Contact forces on a line: energy bounds for ABCD with masses 2 : 3 : 1 : 1

Particles on a continuous line, at zero total momentum, have H = Σpᵢ²/2mᵢ − Σgᵢⱼ δ(xᵢ − xⱼ), with ħ = 1, masses m_A = 2, m_B = 3, m_C = 1 and m_D = 1, and couplings g_AB = 4, g_AC = 2, g_AD = 1, g_BC = 1, g_BD = 1 and g_CD = 1. Bound the bottom E of the spectrum of ABCD, and test its stability.

Bounds given as decimals are rounded outwards (lower ones down, upper ones up), and decimal values of ε down. Percentages come from the printed numbers.

Pairs. If the kinetic energy is shared out as Σaᵢⱼpᵢⱼ², with pᵢⱼ conjugate to xᵢ − xⱼ, each attractive pair contributes at least −g²/4a. With μ the reduced mass, the naive a = 1/(6μ) drops the pairs' overall motion, and Hall and Post's a = (mᵢ + mⱼ)/(2μΣm) does not. Their optimized version also mixes spectators' momenta into each pᵢⱼ (particles are numbered alphabetically). Percentages are gaps to the best upper bound, relative to its size.
The attractive pairs AB, AC, AD, BC, BD and CD get a = (5/36, 1/4, 1/4, 2/9, 2/9, 1/3) and E ≥ −144/5 − 4 − 1 − 9/8 − 9/8 − 3/4 = −184/5 (142%), or a = (25/84, 9/28, 9/28, 8/21, 8/21, 2/7) and E ≥ −336/25 − 28/9 − 7/9 − 21/32 − 21/32 − 7/8 ≥ −19.52 (29%). With p₁₂ = (p₁ − p₂)/2 − (1/28)p₃ − (1/14)p₄, p₁₃ = (p₁ − p₃)/2 + (3/8)p₂ + (29/120)p₄, p₁₄ = (p₁ − p₄)/2 + (73/178)p₂ + (29/89)p₃, p₂₃ = (p₂ − p₃)/2 + (23/59)p₁ + (31/118)p₄, p₂₄ = (p₂ − p₄)/2 + (25/58)p₁ + (59/174)p₃ and p₃₄ = (p₃ − p₄)/2 + (29/236)p₁ + (7/59)p₂, the shares can be a = (0.4043, 0.4151, 0.2590, 0.2097, 0.2433, 0.3010), rounded down, and E ≥ −16.32 (7.5%).

Orderings. Cut space into the orderings of the particles, and split each contact's g into shares y and y′ for the two orderings that meet there. In one ordering, give the particles numbers u that step up by y from left to right. Completing the squares |∂ᵢΨ + 2mᵢuᵢΨ|², with Σmu shifted to 0, absorbs those shares and leaves the energy ε = −2[Σmu² − (Σmu)²/Σm], so E ≥ min ε. One choice is y = g/2. Another is Barta's, 2mᵢuᵢ = −∂ᵢ ln ψ for ψ = exp(−Σκᵢⱼ|xᵢ − xⱼ|) with κ = μg, and then ε is ψ's local energy. Mirror images are counted together.
Here κ = 24/5 (AB), 4/3 (AC), 2/3 (AD), 3/4 (BC), 3/4 (BD) and 1/2 (CD).
ordering | ε for y = g/2 | 2mu from ψ | its ε
ABCD | −117/7 | −34/5, 33/10, 19/12, 23/12 | −16.47
ABDC | −117/7 | −34/5, 33/10, 11/12, 31/12 | −17.14
ACBD | −52/7 | −34/5, 1/12, 24/5, 23/12 | −17.25
ACDB | −69/7 | −34/5, 1/12, 5/12, 63/10 | −18.27
ADBC | −27/7 | −34/5, −7/12, 24/5, 31/12 | −18.91
ADCB | −40/7 | −34/5, −7/12, 13/12, 63/10 | −18.94
BACD | −27 | −63/10, 14/5, 19/12, 23/12 | −11.67
BADC | −145/7 | −63/10, 14/5, 11/12, 31/12 | −12.34
BCAD | −62/7 | −63/10, −13/12, 82/15, 23/12 | −16.51
BDAC | −47/7 | −63/10, −5/12, 62/15, 31/12 | −14.31
CABD | −157/7 | −31/12, −62/15, 24/5, 23/12 | −13.29
CBAD | −131/7 | −31/12, −24/5, 82/15, 23/12 | −16.49
Halving is limited by BACD, where u = (0, 2, 3, 7/2) and E ≥ −2[117/4 − (21/2)²/7] = −27 (78%). Barta's choice is limited by ADCB, and gives E ≥ −18.94 (25%).

Best shares. Maximizing min ε, with y + y′ ≥ g at each contact, is a convex problem, whose solution is rounded here. The last column compares its multipliers with the orderings' probabilities in the best one-term trial state, each rounded so that they add up to 1.
ordering | y | ε | probability
ABCD | 2.079, 0.349, 0.232 | −15.24 | 0.118 / 0.120
ABDC | 2.052, 0.054, 0.768 | −15.23 | 0.095 / 0.089
ACBD | 1.666, 0.651, 0.254 | −15.22 | 0.070 / 0.067
ACDB | 1.523, 0.241, 0.746 | −15.24 | 0.023 / 0.020
ADBC | 1.275, 0.946, 0.507 | −15.23 | 0.052 / 0.047
ADCB | 1.215, 0.759, 0.493 | −15.23 | 0.022 / 0.019
BACD | 1.921, 0.26, 0.156 | −15.23 | 0.106 / 0.120
BADC | 1.948, −0.215, 0.844 | −15.23 | 0.086 / 0.089
BCAD | 0.539, 1.74, −0.215 | −15.23 | 0.064 / 0.063
BDAC | 0.848, 1.215, 0.477 | −15.24 | 0.049 / 0.049
CABD | 0.334, 1.945, 0.152 | −15.23 | 0.157 / 0.163
CBAD | 0.461, 2.055, −0.275 | −15.24 | 0.158 / 0.154
So E ≥ −15.24, and with six decimals in y, E ≥ −15.228 (0.28%, 0.1 s).

Upper bounds. The state exp(−Σ c × gap between neighbours) is continuous if each rate c depends only on the two groups that the gap separates, and an ordering then has weight Π1/c, as does its mirror image.
Barta's ψ has c = 34/5 (A|BCD), 63/10 (B|ACD), 31/12 (C|ABD), 23/12 (D|ABC), 7/2 (AB|CD), 403/60 (AC|BD) and 443/60 (AD|BC), and the weighted mean of its unrounded ε gives E ≤ −15.11. Rates (6.6, 6.6, 2.7, 2, 3.8, 6.8, 7.2) give −15.158, and a sum of six such terms gives −15.186 (8.6 s).

Result. The same method bounds the fragments, whose energies are the break-up thresholds. For the whole cluster, −15.228 ≤ E ≤ −15.186. The thresholds obey E(ABC) ≥ −12.683, E(ABD) ≥ −11.035, E(CD) + E(AB) ≥ −9.850 and E(ACD) ≥ −2.371, and the rest are no lower than the last, so ABCD is stable by at least 2.5.